Magnetization steps of spins 1 on a Möbius ladder with 7 rungs

All 14 sites have spin s = 1. H = Σ J Sᵢ·Sⱼ over 21 bonds:
J = 1 on the path 1–2–…–14, 1–8, 1–14, 2–9, 3–10, 4–11, 5–12, 6–13, 7–14
Bound the lowest energy E(S) of each total spin. With M the total Sᶻ, which M are provably the ground state's in H − hM?

Bounds on E(S) are rounded outwards (lower ones down, upper ones up). Gaps, steps and percentages come from the printed numbers.

The polarized state has E(14) = 21×1 = 21. A magnon Σ uᵢS⁻ᵢ lowers this by ε if εuᵢ = Σⱼ J sⱼ(uᵢ − uⱼ). Here Σⱼ J sⱼ is 3 on every site, which leads to ε(ε − 6)(ε³ − 7ε² + 14ε − 7)²(ε³ − 11ε² + 38ε − 41)² = 0. The largest ε is 6. With each spin split into 2s spins 1/2, magnons are bosons whose hard cores and SᶻSᶻ repulsion (J > 0) only raise the energy, so E(14 − k) ≥ 21 − 6k, and ε is the saturation field. A mode with this ε has u = 1 on {1,3,5,7,9,11,13} and −1 on {2,4,6,8,10,12,14}.

For S = 4, split H − 3M into solvable pieces and their symmetry images, whose minima add up to a lower bound. S(A) sums the spins on the sites A, and a ⊗ b → c gives the sizes of two spins and of their sum. M′ is a piece's own M:
  0.5 S₁·S₂ − 0.5M′ is least at 1 ⊗ 1 → 0: 0.5×(−2) − 0.5×0 = −1 [14 images]
  0.5 S(1,7)·S(8,14) − M′ is least at 2 ⊗ 2 → 1: 0.5×(−5) − 1×1 = −3.5 [7 images]
Bonds in several pieces get their full J: 2×0.5 = 1 on 1–2, 1–8 (and bonds equivalent by symmetry). The pieces' fields total 2×1 + 2×0.5 = 3 on every site. The sum is −14×1 − 7×3.5 = −38.5, so at M = S, E(S) ≥ −38.5 + 3S.

A moment bound minimizes ⟨H⟩ requiring only ⟨O†O⟩ ≥ 0 for spin polynomials O of a given degree (at degree 3, scalars and vectors on connected sites), and that S² acts as S(S+1) in the moments used. From degree 2 it also uses two facts about a sector's lowest state: ⟨[H, Sᵢ·Sⱼ×Sₖ]⟩ = 0, and ⟨[O, [H, O]]⟩ ≥ 0 for O = Σ c Sᵢ·Sⱼ. At S = 4 the sizes are 7 (<0.1 s), 194 (0.3 s) and 711 (1 s) moments. Certified bounds on E(S), with the pieces retuned for each S:
S | multiplets | magnons ≥ | pieces ≥ | degree 1 ≥ | degree 2 ≥ | degree 3 ≥ | trial ≤
13 | 13 | 15.000 | 15.000 | −3.001 | 14.735 | 14.996 | 15.000
12 | 91 | 9.000 | 9.000 | −8.572 | 8.901 | 9.220 | 9.289
11 | 441 | 3.000 | 3.000 | −13.715 | 3.495 | 3.849 | 3.958
10 | 1638 | −3.000 | −2.500 | −18.429 | −1.480 | −1.107 | −0.974
9 | 4914 | −9.000 | −7.500 | −22.715 | −6.021 | −5.647 | −5.498
8 | 12,285 | −15.000 | −12.500 | −26.572 | −10.125 | −9.764 | −9.605
7 | 26,091 | −21.000 | −17.500 | −30.001 | −13.787 | −13.453 | −13.289
6 | 47,619 | −27.000 | −20.500 | −33.001 | −17.005 | −16.708 | −16.543
5 | 75,075 | −33.000 | −23.500 | −35.572 | −19.777 | −19.522 | −19.359
4 | 102,102 | −39.000 | −26.500 | −37.715 | −22.097 | −21.885 | −21.730
3 | 118,482 | −45.000 | −28.000 | −39.429 | −23.960 | −23.786 | −23.647
2 | 113,841 | −51.000 | −28.000 | −40.715 | −25.358 | −25.215 | −25.100
1 | 83,097 | −57.000 | −28.000 | −41.572 | −26.288 | −26.158 | −26.075
0 | 30,537 | −63.000 | −28.000 | −42.001 | −26.750 | −26.608 | −26.567

Relative to the spectrum's width, about 21 + 26.567 = 47.567, the worst gaps to the trial energies are 77% for magnons (at S = 0), 10% for pieces (at S = 4), 38% for degree 1 (at S = 13), 1.1% for degree 2 (at S = 9) and 0.35% for degree 3 (at S = 6).

M = S is lowest wherever its trial energy − hS is below the lower bound − hS′ of every other spin S′. That proves these steps below saturation:
  M = 0 between h = 0 and −26.158 + 26.567 = 0.409
  M = 1 between h = −26.075 + 26.608 = 0.533 and −25.215 + 26.075 = 0.86
  M = 2 between h = −25.1 + 26.158 = 1.058 and −23.786 + 25.1 = 1.314
  M = 3 between h = −23.647 + 25.215 = 1.568 and −21.885 + 23.647 = 1.762
  M = 4 between h = −21.73 + 23.786 = 2.056 and −19.522 + 21.73 = 2.208
  M = 5 between h = −19.359 + 21.885 = 2.526 and −16.708 + 19.359 = 2.651
  M = 6 between h = −16.543 + 19.522 = 2.979 and −13.453 + 16.543 = 3.09
  M = 7 between h = −13.289 + 16.708 = 3.419 and −9.764 + 13.289 = 3.525
  M = 8 between h = −9.605 + 13.453 = 3.848 and −5.647 + 9.605 = 3.958
  M = 9 between h = −5.498 + 9.764 = 4.266 and −1.107 + 5.498 = 4.391
  M = 10 between h = −0.974 + 5.647 = 4.673 and 3.849 + 0.974 = 4.823
  M = 11 between h = 3.958 + 1.107 = 5.065 and 9.22 − 3.958 = 5.262
  M = 12 between h = 9.289 − 3.849 = 5.44 and 15 − 9.289 = 5.711
  M = 13 between h = 15 − 9.22 = 5.78 and 21 − 15 = 6
The widest of these, at M = 0, spans 6.8% of the saturation field. The graph is bipartite, so Lieb–Mattis gives S = 0 at h = 0 without any numerics.